Temple's inequality for a three-term power-law potential in three dimensions

(a) A particle in three dimensions has H = −∇² + V with V = r²/10 − 6/r + 2/r² (ħ²/2m = 1). E₀ is its lowest energy. Enclose E₀ from the mean and variance of H in simple states, with a proved bound on the next level.
(b) As in (a), with V = r²/10 − 16/r + 2/r².

Bounds are rounded outwards (lower ones down, upper ones up), ρ is rounded down, and energy variances are rounded up. Gaps and percentages come from the rounded numbers as printed.

(a) The ground state has no node, so work among radial states. Here ∇²ψ = ψ″ + 2ψ′/r, with weight r².

Let E₁ be the next level in this sector. The Kratzer potential V₀ = 2/r² − 8/r has levels eₙ = −16/(n + 2)². Since
  r(V − V₀ − 11/8) = r³/10 − 11r/8 + 2 = (1/10)r(r − 5/2)² + (1/2)(r − 2)² ≥ 0
min–max gives E₁ ≥ −16/9 + 11/8 = −29/72.

If E₁ ≥ ρ, then (H − E₀)(H − ρ) ≥ 0, so a state of mean energy η < ρ and variance σ² gives Temple's bounds η − σ²/(ρ − η) ≤ E₀ ≤ η. Take ρ = −5/12.

For ψ = (1 + 2r/3)φ with φ = r e^(−2r), (H + 2)ψ = (r³/15 + r²/10 − 4r/3 + 2 − 2/(3r))φ. Averaging over the normalized φ², ⟨rⁿ⁺¹⟩/⟨rⁿ⟩ = (n + 5)/4, so ⟨1/r²⟩ = 4/3, ⟨1/r⟩ = 1, ⟨r⟩ = 5/4, ⟨r²⟩ = 15/8, ⟨r³⟩ = 105/32, ⟨r⁴⟩ = 105/16, ⟨r⁵⟩ = 945/64 and ⟨r⁶⟩ = 4725/128. Then
  ‖ψ‖² = ⟨4r²/9 + 4r/3 + 1⟩ = 5/6 + 5/3 + 1 = 7/2
  (ψ, (H + 2)ψ) = ⟨2r⁴/45 + 2r³/15 − 71r²/90 + 14/9 − 2/(3r)⟩ = 7/24 + 7/16 − 71/48 + 14/9 − 2/3 = 5/36
  ‖(H + 2)ψ‖² = ⟨r⁶/225 + r⁵/75 − 151r⁴/900 + 94r²/45 − 82r/15 + 52/9 − 8/(3r) + 4/(9r²)⟩ = 21/128 + 63/320 − 1057/960 + 47/12 − 41/6 + 52/9 − 8/3 + 16/27 = 811/17280
so η = −2 + (5/36)/(7/2) = −247/126 and σ² = (811/17280)/(7/2) − (5/126)² < 0.0119. Thus E₀ ≥ −247/126 − 0.0119/(−5/12 + 247/126) > −1.9681.

So −1.9681 ≤ E₀ ≤ −1.9603, a gap of 0.31% of the zero-point energy (2.49). Numerically (uncertified) E₀ ≈ −1.96174. On the same scale the lower bound misses it by 0.26%, and the upper by 0.058%. With the numerical E₁ ≈ 0.1543 for ρ, this state would give about −1.96594 (uncertified).

(b) The Kratzer potential V₀ = 2/r² − 16/r has levels eₙ = −64/(n + 2)². Since
  V − V₀ = r²/10 ≥ 0
min–max gives E₁ ≥ −64/9.

Take ρ = −64/9.

For ψ = φ = r e^(−4r), (H + 16)ψ = (r²/10)φ. Averaging over the normalized φ², ⟨rⁿ⁺¹⟩/⟨rⁿ⟩ = (n + 5)/8, so ⟨r²⟩ = 15/32 and ⟨r⁴⟩ = 105/256. Then
  (ψ, (H + 16)ψ) = ⟨r²/10⟩ = 3/64
  ‖(H + 16)ψ‖² = ⟨r⁴/100⟩ = 21/5120
so η = −16 + 3/64 = −1021/64 and σ² = 21/5120 − (3/64)² = 39/20480. Thus E₀ ≥ −1021/64 − (39/20480)/(−64/9 + 1021/64) > −15.953341.

So −15.953341 ≤ E₀ ≤ −15.953125, a gap of 0.0014% of the zero-point energy (16.0). Numerically (uncertified) E₀ ≈ −15.9533234. On the same scale the lower bound misses it by 0.00011%, and the upper by 0.0012%. With the numerical E₁ ≈ −6.840 for ρ, this state would give about −15.9533340 (uncertified).